The Jordan–Wigner solution of a cluster–Ising model in a field on a square

Each site has a spin ½ with Pauli matrices X, Y, Z, and a string is a product of these. Enclose the lowest eigenvalue E₀ of
  (a) H = X₁Z₂X₃ + X₂Z₃X₄ + X₁X₃Z₄ + Z₁X₂X₄ − 3X₁X₂ − 3X₂X₃ − 3X₃X₄ − 3X₁X₄ − Z₁ − 2Z₂ − Z₃ − Z₄
  (b) H = X₁Z₂X₃ + X₂Z₃X₄ + X₁X₃Z₄ + Z₁X₂X₄ + 2X₁X₂ + 2X₂X₃ + 2X₃X₄ + 2X₁X₄ − 3Z₁ − 3Z₂ − 3Z₃ − 3Z₄

Bounds, including intermediate ones, are rounded outwards (lower ones down, upper ones up). Percentages come from the rounded numbers as printed.

(a) Let aⱼ = Z₁⋯Zⱼ₋₁Xⱼ and bⱼ = Z₁⋯Zⱼ₋₁Yⱼ, which all anticommute and square to 1. The parity Π = Z₁Z₂Z₃Z₄ commutes with H. Then X₁Z₂X₃ = ia₃b₁, X₂Z₃X₄ = ia₄b₂, X₁X₃Z₄ = −ia₁b₃Π, Z₁X₂X₄ = −ia₂b₄Π, X₁X₂ = ia₂b₁, X₂X₃ = ia₃b₂, X₃X₄ = ia₄b₃, X₁X₄ = −ia₁b₄Π, Z₁ = −ia₁b₁, Z₂ = −ia₂b₂, Z₃ = −ia₃b₃, Z₄ = −ia₄b₄. So H = Σ Mⱼₖ iaⱼbₖ in each sector. Rotating the a's and the b's separately makes M diagonal, so the levels are Σ ±ε over its singular values ε. The level −Σε has Π = sign det M, and each change of a sign flips Π.

For Π = 1, M = [[1, 0, −1, 3], [−3, 2, 0, −1], [1, −3, 1, 0], [0, 1, −3, 1]] and MMᵀ = [[11, −6, 0, 6], [−6, 14, −9, 1], [0, −9, 11, −6], [6, 1, −6, 11]], with characteristic polynomial x⁴ − 47x³ + 635x² − 2053x + 1764. Its roots x = ε² give
  1.19 < ε < 1.2, where it goes from about 0.69 to −12
  1.65 < ε < 1.66, where it goes from about −12 to 2.7
  4.35 < ε < 4.36, where it goes from about 48 to −73
  4.88 < ε < 4.89, where it goes from about −141 to 85
As det M = 42, no mode need be excited. The lowest level is at least −1.2 − 1.66 − 4.36 − 4.89 = −12.11 and at most −12.070.

For Π = −1, M = [[1, 0, 1, −3], [−3, 2, 0, 1], [1, −3, 1, 0], [0, 1, −3, 1]] and MMᵀ = [[11, −6, 2, −6], [−6, 14, −9, 3], [2, −9, 11, −6], [−6, 3, −6, 11]], with characteristic polynomial x⁴ − 47x³ + 623x² − 2641x + 1296. Its roots x = ε² give
  0.74 < ε < 0.75, where it goes from about 29 to −0.71
  2.79 < ε < 2.8, where it goes from about −9.3 to 13
  3.23 < ε < 3.24, where it goes from about 29 to −0.93
  5.3 < ε < 5.31, where it goes from about −441 to 611
As det M = −36, no mode need be excited. The lowest level is at least −0.75 − 2.8 − 3.24 − 5.31 = −12.1 and at most −12.060.

So −12.110 ≤ E₀ ≤ −12.070, and these bounds do not separate the two parities. The term-by-term bound, −21, is 73% deeper than this lower bound.

(b) For Π = 1, M = [[3, 0, −1, −2], [2, 3, 0, −1], [1, 2, 3, 0], [0, 1, 2, 3]] and MMᵀ = [[14, 8, 0, −8], [8, 14, 8, 0], [0, 8, 14, 8], [−8, 0, 8, 14]], with characteristic polynomial x⁴ − 56x³ + 920x² − 3808x + 4624 = (x² − 28x + 68)². Its roots x = ε² give
  ε² = 14 − 8√2, so 1.638 < ε < 1.639, twice
  ε² = 14 + 8√2, so 5.031 < ε < 5.032, twice
As det M = 68, no mode need be excited. The lowest level is at least −1.639 − 1.639 − 5.032 − 5.032 = −13.342 and at most −13.338.

For Π = −1, M = [[3, 0, 1, 2], [2, 3, 0, 1], [1, 2, 3, 0], [0, 1, 2, 3]] and MMᵀ = [[14, 8, 6, 8], [8, 14, 8, 6], [6, 8, 14, 8], [8, 6, 8, 14]], with characteristic polynomial x⁴ − 56x³ + 848x² − 4864x + 9216 = (x − 36)(x − 8)²(x − 4). Its roots x = ε² give
  ε² = 36, so ε = 6
  ε² = 8, so ε = 2√2, twice
  ε² = 4, so ε = 2
As det M = 96, the lowest mode must be excited. The lowest level is −2√2 − 2√2 − 6 + 2 = −4 − 4√2 ≈ −9.6569.

So −13.342 ≤ E₀ ≤ −13.338, and the ground state has Π = 1. The term-by-term bound, −24, is 80% deeper than this lower bound.